The form factor and inner probability of a donor with a central-cell attraction, for l = 1

One particle moves in the 3D continuum with H = −½∇² + V, where V = −1/r − exp(−r/5)/(2r). Its lowest state with angular momentum l = 1 is ψ, with energy E₀. Enclose the form factor F = ⟨sin(qr)/(qr)⟩ at q = 1/2 and the inner probability P that r < 5, using trial functions that are r exp(−κr) times a polynomial of n terms. Bounds are rounded outwards. Widths are taken from the printed bounds; other table entries, intermediate steps and diagnostics use unrounded values.

The bound τ is rounded up, except where it multiplies another number. The table's energies E are rounded up too.

The exponential is at most 1, so V ≥ −3/(2r), and the second l = 1 level is at least that Coulomb problem's, β = −1/8.

Take the radial trial function φ = (1 + r/50)g, with g = r exp(−3r/4). Averages over the density g²r² are [rᵏ exp(−μr)] = (81/256)(k + 4)!/(3/2 + μ)^(k + 5). Hφ = hg, with h = 23/(50r) − 41/160 − 9r/1600 + (−1/(2r) − 1/100) exp(−r/5). The squared norm is 1 + 2/15 + 2/375 = 427/375, while [(1 + r/50)h] ≈ 69/400 − 4941/20000 − 43/1200 − 3/2000 − 0.1136503 − 0.01069650 − 0.0003146029 ≈ −0.236545 and [h²] ≈ 0.0491728. So E ≈ −0.20774, which before rounding leaves the variance σ² ≈ 2.9290×10⁻⁵. By Temple and Eckart, φ's angle to ψ has tan θ ≤ τ = σ/(β − E) = 0.0054120/0.082738 ≈ 0.0655.

Expanding ⟨ψ|A|φ⟩ about either state shows that their means differ by at most τ(Δ + Δ_ψ), where Δ and Δ_ψ are the standard deviations of A in φ and ψ. For A = sin(r/2)/(r/2), φ has ⟨A⟩ ≈ 0.5677 and ⟨A²⟩ ≈ 0.40197, so Δ = 0.2822. The gap limits ψ's spread: Aψ's excited part has the energy ½⟨A′²⟩, so Δ_ψ² ≤ ⟨A′²⟩/(2(β − E)) ≤ 0.6146², as |A′| ≤ 1/4. So ⟨A⟩ ≤ 0.5677 + 0.06541×(0.2822 + 0.6146) ≈ 0.6264, and likewise ⟨A⟩ ≥ 0.509.

In φ, P = 1 − 264.01 exp(−15/2) ≈ 0.8540 = sin²(1.179). A projector's angle changes by at most θ ≤ 0.06532, so P lies in [0.804, 0.897].

Each row takes the round κ with the least τ, in a range set by a numerical estimate of ⟨r⟩, with round coefficients up to n = 2 and Ritz vectors beyond, all evaluated in exact rationals. The times leave out the search:
n | κ | ms | E | σ | τ | F in φ | in ψ | P in φ | in ψ
1 | 3/4 | 0.3 | −0.207400 | 0.00919 | 0.112 | 0.5832 | [0.483, 0.683] | 0.8679 | [0.784, 0.934]
2 | 3/4 | 0.9 | −0.207738 | 0.00541 | 0.0655 | 0.5677 | [0.509, 0.627] | 0.8540 | [0.804, 0.897]
3 | 3/4 | 2 | −0.207842 | 0.000297 | 0.00359 | 0.5549 | [0.5516, 0.5582] | 0.8390 | [0.8363, 0.8416]
4 | 3/4 | 5 | −0.207842 | 0.000254 | 0.00307 | 0.5549 | [0.5521, 0.5577] | 0.8390 | [0.8367, 0.8413]
6 | 4/5 | 7 | −0.207842 | 1.15×10⁻⁵ | 0.000139 | 0.55490 | [0.55477, 0.55503] | 0.83901 | [0.83890, 0.83912]
8 | 4/5 | 7 | −0.207842 | 4.08×10⁻⁷ | 4.93×10⁻⁶ | 0.5549033 | [0.5548988, 0.5549078] | 0.8390107 | [0.8390070, 0.8390143]

The last intervals are 0.0016% and 0.00087% of their middles wide. Finite differences (uncertified) give F = 0.5549 and P = 0.8390, and the rest of the spectrum from −0.0757, so β keeps 63% of the gap. The worked φ's true tan θ is 0.026, against 0.066. For F, the true Δ_ψ is 0.291, against the last row's bound of 0.615.